Lowest level of a polyomino of 14 squares with attractive walls

· · · · A · ·
· B C D E F G
H I J K L M ·
· N · · · · ·

In the union of these 14 unit squares, a particle has the energy ∫|∇ψ|² + ∮αψ², so that ∂ψ/∂n + αψ = 0 on the boundary. Here α = −0.5 on every wall. Bound the lowest eigenvalue λ, in the continuum. How does λ respond to a change of one wall?

Bounds are rounded outwards (lower ones down, upper ones up). Gaps come from the printed bounds.

A constant ψ gives λ ≤ (−0.5×22)/14 = −11/14. Along a straight run of squares, the energy per unit probability is at least the lowest level of an interval with the same length and end coefficients.

direction | runs | length | α at the ends | level ≥
along x | A, N | 1 | −0.5, −0.5 | −1.090
along x | BCDEFG, HIJKLM | 6 | −0.5, −0.5 | −0.293
along y | AEL, BIN | 3 | −0.5, −0.5 | −0.436
along y | CJ, DK, FM | 2 | −0.5, −0.5 | −0.596
along y | G, H | 1 | −0.5, −0.5 | −1.090

No square's two runs are cheaper than A's, so slicing gives λ ≥ −1.526.

From above, try a piecewise bilinear ψ with these corner values:

 ·  ·  ·  ·  7  7  ·  ·
 ·  9  5  3  3  4  6 10
19  9  4  3  2  3  5 10
19 11  8  4  3  3  5  ·
 · 18 18  ·  ·  ·  ·  ·

Summed over A to N, ∫|∇ψ|² = (76 + 124 + 16 + 4 + 12 + 30 + 124 + 496 + 154 + 84 + 12 + 4 + 24 + 456)/6 = 808/3 and ∫ψ² = (1030 + 1702 + 514 + 274 + 330 + 744 + 2224 + 7816 + 2380 + 852 + 330 + 274 + 588 + 7032)/36 = 13045/18. The integral of ψ² is 6370/3 where α = −0.5. So λ ≤ −14262/13045 ≤ −1.093.

Hersch's method gives each shared edge its own number p, and adds p∫ψ² over that edge to the energy on one side and −p∫ψ² on the other, which changes nothing in total. Each square then separates into intervals with these Robin coefficients at their ends (α at walls), and λ is at least the lowest square's level. The table gives each interval's two coefficients and its ground state, with rounded constants and coordinates measured within the square, and adds up the exact levels, each rounded down.

square | x ends: ground state | y ends: ground state | level ≥
A | (−0.5, −0.5): cosh(1.04x − 0.52) | (0.74, −0.5): sinh(0.347y + 0.51) | −1.090 − 0.121 = −1.211
B | (−0.5, 0.61): sinh(0.434(1−x) + 0.89) | (−0.44, −0.5): cosh(1.01y − 0.47) | −0.189 − 1.020 = −1.209
C | (−0.61, 0.53): cosh(0.643(1−x) + 1.2) | (−0.22, −0.5): cosh(0.889y − 0.25) | −0.415 − 0.791 = −1.206
D | (−0.53, 0.05): cosh(0.774(1−x) + 0.065) | (−0.01, −0.5): cosh(0.777y − 0.013) | −0.599 − 0.604 = −1.203
E | (−0.05, −0.24): cosh(0.554x − 0.090) | (0.09, −0.74): cosh(0.949y + 0.095) | −0.308 − 0.902 = −1.210
F | (0.24, −0.74): cosh(0.897x + 0.27) | (0.26, −0.5): cosh(0.633y + 0.44) | −0.806 − 0.402 = −1.208
G | (0.74, −0.5): sinh(0.347x + 0.51) | (−0.5, −0.5): cosh(1.04y − 0.52) | −0.121 − 1.090 = −1.211
H | (−0.5, 0.74): sinh(0.347(1−x) + 0.51) | (−0.5, −0.5): cosh(1.04y − 0.52) | −0.121 − 1.090 = −1.211
I | (−0.74, 0.83): sinh(0.714(1−x) + 1.3) | (−0.74, 0.44): cosh(0.832(1−y) + 0.59) | −0.510 − 0.692 = −1.202
J | (−0.83, 0.62): cosh(0.881(1−x) + 0.87) | (−0.5, 0.22): cosh(0.655(1−y) + 0.35) | −0.777 − 0.429 = −1.206
K | (−0.62, 0.21): cosh(0.789(1−x) + 0.27) | (−0.5, 0.01): cosh(0.766(1−y) + 0.013) | −0.622 − 0.588 = −1.210
L | (−0.21, −0.3): cosh(0.731x − 0.30) | (−0.5, −0.09): cosh(0.819(1−y) − 0.11) | −0.535 − 0.672 = −1.207
M | (0.3, −0.5): cosh(0.612x + 0.54) | (−0.5, −0.26): cosh(0.911(1−y) − 0.29) | −0.375 − 0.830 = −1.205
N | (−0.5, −0.5): cosh(1.04x − 0.52) | (−0.5, 0.74): sinh(0.347(1−y) + 0.51) | −1.090 − 0.121 = −1.211

Hence λ ≥ −1.211, set by A, G, H and N. Subdividing tightens this. Each row below uses the optimal p on its grid for the lower bound, and Rayleigh–Ritz with piecewise biquadratic functions for the upper one. Graded parts grow as 1:3:5:… from both ends.

parts per side | numbers p | functions | lower | upper | gap/(−upper) | time
1 | 17 | 79 | −1.209 | −1.180 | 2.5% | 6 ms
2 equal | 90 | 269 | −1.193 | −1.182 | 0.93% | 10 ms
4 graded | 404 | 985 | −1.1871 | −1.1841 | 0.25% | 30 ms
8 graded | 1704 | 3761 | −1.18518 | −1.18442 | 0.064% | 0.1 s
16 graded | 6992 | 14689 | −1.18467 | −1.18446 | 0.018% | 0.5 s

With a single wall changed, the same two methods give these enclosures of λ, for seven of the 16 walls.

wall | α | lower | upper
top of H | −0.5 → 0 | −1.146 | −1.145
left of N | −0.5 → 0 | −1.146 | −1.144
top of A | −0.5 → 0 | −1.180 | −1.179
bottom of JKLM | −0.5 → 0 | −1.161 | −1.159
bottom of H | −0.5 → 0 | −1.145 | −1.144
right of A | −0.5 → 0 | −1.181 | −1.179
left of B | −0.5 → 0 | −1.158 | −1.157